Closed-form bounds for an acyclic C₁₄H₁₆ non-Kekulé diradical in the Hubbard model

The molecule is C₁₄H₁₆, with the SMILES [CH2]C=CC=CC(=CC=CC=C)C([CH2])=C. Its 14 carbons, numbered in that order, have one π orbital each, and the 13 bonds are 1–2–…–11, 12–13, 6–12 and 12–14. The Hamiltonian is H = −t Σ hᵢⱼ + U Σ nᵢ↑nᵢ↓, where hᵢⱼ = Σσ (c†ᵢσ cⱼσ + h.c.) hops along a bond. Here t = 1 and U = 6, so energies are in units of t.

We bracket E₀, the lowest energy of this finite lattice model with 14 π electrons, from the bond graph and its spectrum. Working figures are rounded, while bounds come from interval arithmetic.

Bounds are rounded outwards (lower ones down, upper ones up), and working figures to the nearest. Gaps and percentages come from the printed bounds, and a percentage after “at least” is rounded down.

The graph is bipartite, with the seven atoms 1, 3, 5, 7, 9, 11 and 12 on one sublattice and seven on the other, so by Lieb's theorem the ground state has spin 0. Its adjacency matrix A has two zero eigenvalues, and the others are ±x, where y = x² solves y⁶ − 13y⁵ + 64y⁴ − 150y³ + 171y² − 85y + 12 = 0. So x = 2.1543, 1.7321, 1.6504, 1.1878, 1 and 0.4736. Dropping the repulsion gives E₀ ≥ −2Σx ≥ −16.397.

Langer and Mattis's bound splits H − 21 by spin, into two copies of Tσ + 1.5Σsᵢ(nᵢσ − ½), where Tσ is one spin's hopping and sᵢ = 2nᵢ,−σ − 1 = ±1 is conserved. With s the diagonal matrix of those signs, each is at least −½tr√(A² + 2.25 − 1.5(As + sA)). Changing sign on one sublattice reverses only the last term, so by concavity it can be dropped:
E₀ ≥ 21 − tr√(A² + 2.25) ≈ 21 − 2(2.6251 + 2.2913 + 2.2302 + 1.9133 + 1.8028 + 1.5730) − 2×1.5 = −6.8714, and the certified bound is E₀ ≥ −6.872.

Counting closed walks avoids the eigenvalues. From tr A² = 26, Jensen's inequality gives E₀ ≥ 21 − 14√(13/7 + 2.25) ≥ −7.373. The graph has 13 bonds, 14 two-bond paths, 14 three-bond paths and two three-armed stars, so tr A⁴ = 2×13 + 4×14 = 82 and tr A⁶ = 2×13 + 12×14 + 6×14 + 12×2 = 302. The Gauss rule with these moments of y = x² has nodes at the roots of 59y² − 262y + 141, 0.6266 and 3.8141, with weights 8.5952 and 5.4048. It can only overestimate √(y + 2.25), whose fourth derivative is negative, so E₀ ≥ −6.888, which recovers 97% of the 0.501 that Jensen lost.

For upper bounds, let the two spins fill the negative levels of −A with opposite staggered potentials ±Δ. At Δ = 2.7, with ω = √(x² + Δ²), each eigenvalue ±x contributes −x²/ω to the hopping energy and Δ/ω to the total staggered moment.

x | eigenvalues | ω | x²/ω | Δ/ω
2.1543 | 2 | 3.454 | 1.344 | 0.782
1.7321 | 2 | 3.208 | 0.935 | 0.842
1.6504 | 2 | 3.164 | 0.861 | 0.853
1.1878 | 2 | 2.950 | 0.478 | 0.915
1.0000 | 2 | 2.879 | 0.347 | 0.938
0.4736 | 2 | 2.741 | 0.082 | 0.985
0.0000 | 2 | 2.700 | 0.000 | 1.000

The hopping energy is −8.094, and the moment per atom is m = 0.9021. Each atom's double occupancy is (1 − mᵢ²)/4, and uneven moments only lower the total, so this spin-density wave's repulsion is at most 21(1 − m²) ≈ 3.911, and E₀ ≤ −4.183. A self-consistent unrestricted determinant reaches −4.204, with |n↑ − n↓| = 0.95 (13, 14), 0.94 (1, 11), 0.89 (2, 3, 4, 5, 7, 8, 9, 10), 0.85 (6) and 0.84 (12) on the atoms in brackets.

A product of singlets puts the two-electron ground state on 2–3, 4–5, 6–7, 8–9, 10–11 and 12–14 (3 − √13 = −0.6056 each), and leaves one electron on each of atoms 1 and 13. The other seven bonds average to zero, so E₀ ≤ −3.633.

With the unrestricted determinant, −6.872 ≤ E₀ ≤ −4.204, a gap of 63% of that state's binding energy from separate atoms. A matrix-product state of bond dimension 200 reaches −5.470, so at least 47% of that gap is on the upper side. Redoing the closed-form constructions at other U gives:

U | E₀ ≥ | ≤ spin-density wave | ≤ product of singlets | gap to the best of these
0.5 | −14.984 | −14.690 | −10.593 | 2.0%
1 | −13.737 | −13.013 | −9.369 | 5.6%
2 | −11.669 | −9.921 | −7.416 | 18%
4 | −8.757 | −6.016 | −4.970 | 46%
8 | −5.592 | −3.185 | −2.832 | 76%
16 | −3.106 | −1.616 | −1.477 | 92%